A one-dimensional cluster ABC with contact forces

The real line holds one particle A of mass 5, one particle B of mass 5 and one particle C of mass 1. H = Σpᵢ²/2mᵢ + Σgᵢⱼδ(xᵢ − xⱼ) over three pairs (ħ = 1), where g(AB) = −1, g(AC) = −2 and g(BC) = −1. Is ABC stable, and where is the bottom E of its spectrum?

Decimal bounds, including those on the margin of stability, are rounded outwards (lower ones down, upper ones up). Percentages come from the printed bounds.

A pair of reduced mass μ has the cusp exp(−κ|x|), with κ = −μg: κ(AB) = 1 × 5/2 = 5/2, κ(AC) = 2 × 5/6 = 5/3 and κ(BC) = 1 × 5/6 = 5/6. So AB is bound at −½ × 5/2 × 1 = −5/4, AC is bound at −½ × 5/3 × 2 = −5/3 and BC is bound at −½ × 5/6 × 1 = −5/12.

Hall–Post: the internal kinetic energy is the sum of the pairs' relative ones with weights (mᵢ + mⱼ)/11, and each weight divides that pair's energy. That gives E ≥ −(5/4)/(10/11) − (5/3)/(6/11) − (5/12)/(6/11) = −187/36 ≥ −5.1945.

Barta: E is at least the least Hψ/ψ of any positive ψ. The product ψ of the three cusps cancels every δ, and decays in each gap at the rate a = Σκ of the pairs spanning it. With vᵢ = −∂ᵢ ln ψ/mᵢ, the three orderings up to reflection have
ordering | a | v | Hψ/ψ = −Σ½mv² | probability
ABC | 25/6, 5/2 | −5/6, 1/3, 5/2 | −125/72 − 5/18 − 25/8 = −185/36 | 1/3
ACB | 25/6, 10/3 | −5/6, 5/6, 2/3 | −125/72 − 25/72 − 10/9 = −115/36 | 1/4
BAC | 10/3, 5/2 | −2/3, 1/6, 5/2 | −10/9 − 5/72 − 25/8 = −155/36 | 5/12
The least value, in ABC, proves E ≥ −185/36 ≥ −5.1389. The probabilities go as 1/Πa, and averaging gives E ≤ −155/36 ≤ −4.3055.

The v need not be a gradient. Squaring ∂ᵢ + mᵢvᵢ proves E ≥ −max Σ½mv² whenever the separation speeds of two neighbours, before and after their exchange, add up to at least −2g: 2 for AB, 4 for AC and 2 for BC. The optimum rounds to this, with v reversed and negated in mirror images.
ordering | v | Σ½mv²
ABC | −0.77, 0.32, 2.28 | 4.33745
ACB | −0.97, 0.78, 0.82 | 4.33745
BAC | −0.7, 0.21, 2.46 | 4.36105
In BAC, for instance, BA has 0.91 + 1.09 = 2 with ABC and AC has 2.25 + 1.75 = 4 with BCA. Hence E ≥ −4.36105.

For an upper bound, let the rate in a gap depend freely on the two groups that it separates: a = 4.3 for A–BC, 3.5 for B–AC and 2.4 for C–AB.
ordering | probability | v | Σ½mv² | contacts Σga
ABC | 0.3431 | −0.86, 0.38, 2.4 | 5.090 | −4.3 − 2.4 = −6.7
ACB | 0.2353 | −0.86, 0.8, 0.7 | 3.394 | −8.6 − 3.5 = −12.1
BAC | 0.4216 | −0.7, 0.22, 2.4 | 4.226 | −3.5 − 4.8 = −8.3
The unrounded entries give E ≤ −4.3183, and sums of 3, 8 and 24 such functions give −4.3228, −4.3272 and −4.3284 (0.33 s).

Against E ≤ −4.3284, relative gaps are 20% for Hall–Post, 19% for Barta and 0.44% for the unrounded v, whose bound is −4.3473 (5 ms). Uncertified, the optimum's multipliers (and the trial state) give probability 0.415 (0.414) to BAC, 0.376 (0.358) to ABC and 0.209 (0.228) to ACB, while ⟨δ⟩ is 2.91 (2.94) for AB, 2.04 (2.02) for AC and 1.71 (1.68) for BC.

Thresholds are −5/3 for B + AC, −5/4 for C + AB and −5/12 for A + BC. So ABC is stable, by at least 2.6617 and at most 2.6807, against B + AC.